An organic radical with 10 nuclei, in a field

An electron spin 1/2 has H = 8 Sᶻ + Σ A S·I (model values, MHz) with 1 × ¹³C (I = 1/2, A = 6) and 9 × ¹⁹F (I = 1/2, A = 3). Bound the lowest energy E at M = Sᶻ + Σ Iᶻ = −5/2, 1/2 and 5/2.

Bounds are rounded outwards (lower ones down, upper ones up), and the pieces' minima and the coefficients in Hψ/ψ are rounded down. Gains and percentages come from the printed bounds.

A star of bonds has no sign problem, so by Perron–Frobenius each group's total spin K is maximal in the lowest state, K = (1/2, 9/2). Give each a piece A S·K + βSᶻ − μm, with m = Sᶻ + Kᶻ. These sum to H − μM if Σβ = 8 + μ, and then E ≥ μM + the sum of their minima. Their lower Breit–Rabi levels are −A/4 − μm − ½√(A²(K+½)² + 2Aβm + β²), or AK/2 ± β/2 − μm in the stretched states m = ±(K+½). With μ = 0, β = (8, 0) gives E ≥ −6.500 − 8.250 = −14.75 at every M.

Barta's bound is E ≥ min Hψ/ψ for any ψ > 0, with the off-diagonal elements made negative. View a group as 2K qubits with n up, and take ψ = Π zⁿ. To the diagonal energy, flip-flops add −Σ|A|z(2K − n)/2 with the electron up, and −Σ|A|n/(2z) with it down.

M = −5/2. The basis state Sᶻ = −1/2, Kᶻ = (1/2, −5/2) gives E ≤ −(8 + 6×1/2 − 3×5/2)/2 = −1.75. With μ = −0.8 the minima are:
  A = 6, β = 0.2, at m = 0: −1.5 − ½√(6² + 0.2²) ≥ −4.502
  A = 3, β = 7, at m = −2: −0.75 − 1.6 − ½√(15² − 84 + 7²) ≥ −9.243
So E ≥ −4.502 − 9.243 + 2 = −11.745. With z = (1.03, 0.55), Hψ/ψ is at least:
  electron up, Σn = 2: −14.765 + 6.09n₁ + 2.325n₂, least at (0, 2): −10.115
  electron down, Σn = 3: 4.25 − 5.913n₁ − 4.228n₂, least at (1, 2): −10.119
So E ≥ −10.119 by Barta. Diagonalizing 4 states certifies [−9.1231, −9.1230], with ⟨Kᶻ⟩ ≈ (−0.11, −2.38).

M = 1/2. The basis state Sᶻ = −1/2, Kᶻ = (1/2, 1/2) gives E ≤ −(8 + 6×1/2 + 3×1/2)/2 = −6.25. With μ = −0.5 the minima are:
  A = 6, β = 2, at m = 0: −1.5 − ½√(6² + 2²) ≥ −4.663
  A = 3, β = 5.5, at m = 1: −0.75 + 0.5 − ½√(15² + 33 + 5.5²) ≥ −8.739
So E ≥ −4.663 − 8.739 − 0.25 = −13.652. With z = (1.6, 1.8), Hψ/ψ is at least:
  electron up, Σn = 5: −33.35 + 7.8n₁ + 4.2n₂, least at (0, 5): −12.35
  electron down, Σn = 6: 4.25 − 4.875n₁ − 2.334n₂, least at (1, 5): −12.295
So E ≥ −12.35 by Barta. Diagonalizing 4 states certifies [−11.2324, −11.2323], with ⟨Kᶻ⟩ ≈ (0.19, 0.55).

M = 5/2. The basis state Sᶻ = −1/2, Kᶻ = (1/2, 5/2) gives E ≤ −(8 + 6×1/2 + 3×5/2)/2 = −9.25. With μ = −0.3 the minima are:
  A = 6, β = 4.3, at m = 0: −1.5 − ½√(6² + 4.3²) ≥ −5.191
  A = 3, β = 3.4, at m = 3: −0.75 + 0.9 − ½√(15² + 61.2 + 3.4²) ≥ −8.478
So E ≥ −5.191 − 8.478 − 0.75 = −14.419. With z = (2.2, 4.2), Hψ/ψ is at least:
  electron up, Σn = 7: −67.55 + 9.6n₁ + 7.8n₂, least at (0, 7): −12.95
  electron down, Σn = 8: 4.25 − 4.364n₁ − 1.858n₂, least at (1, 7): −13.12
So E ≥ −13.12 by Barta. Diagonalizing 4 states certifies [−12.4152, −12.4151], with ⟨Kᶻ⟩ ≈ (0.35, 2.51).

Each bound's distance from the upper end of E's enclosure, relative to that end's gain below the basis state. The last two bounds optimize a log ψ that is quadratic in the n's:
M | gain | pieces | Barta | quadratic, lower | quadratic, upper
−5/2 | 7.373 | 36% | 14% | −9.1231 (<0.01%) | −9.1230 (<0.01%)
1/2 | 4.9823 | 49% | 22% | −11.2325 (<0.01%) | −11.2323 (<0.01%)
5/2 | 3.1651 | 63% | 22% | −12.4152 (<0.01%) | −12.4151 (<0.01%)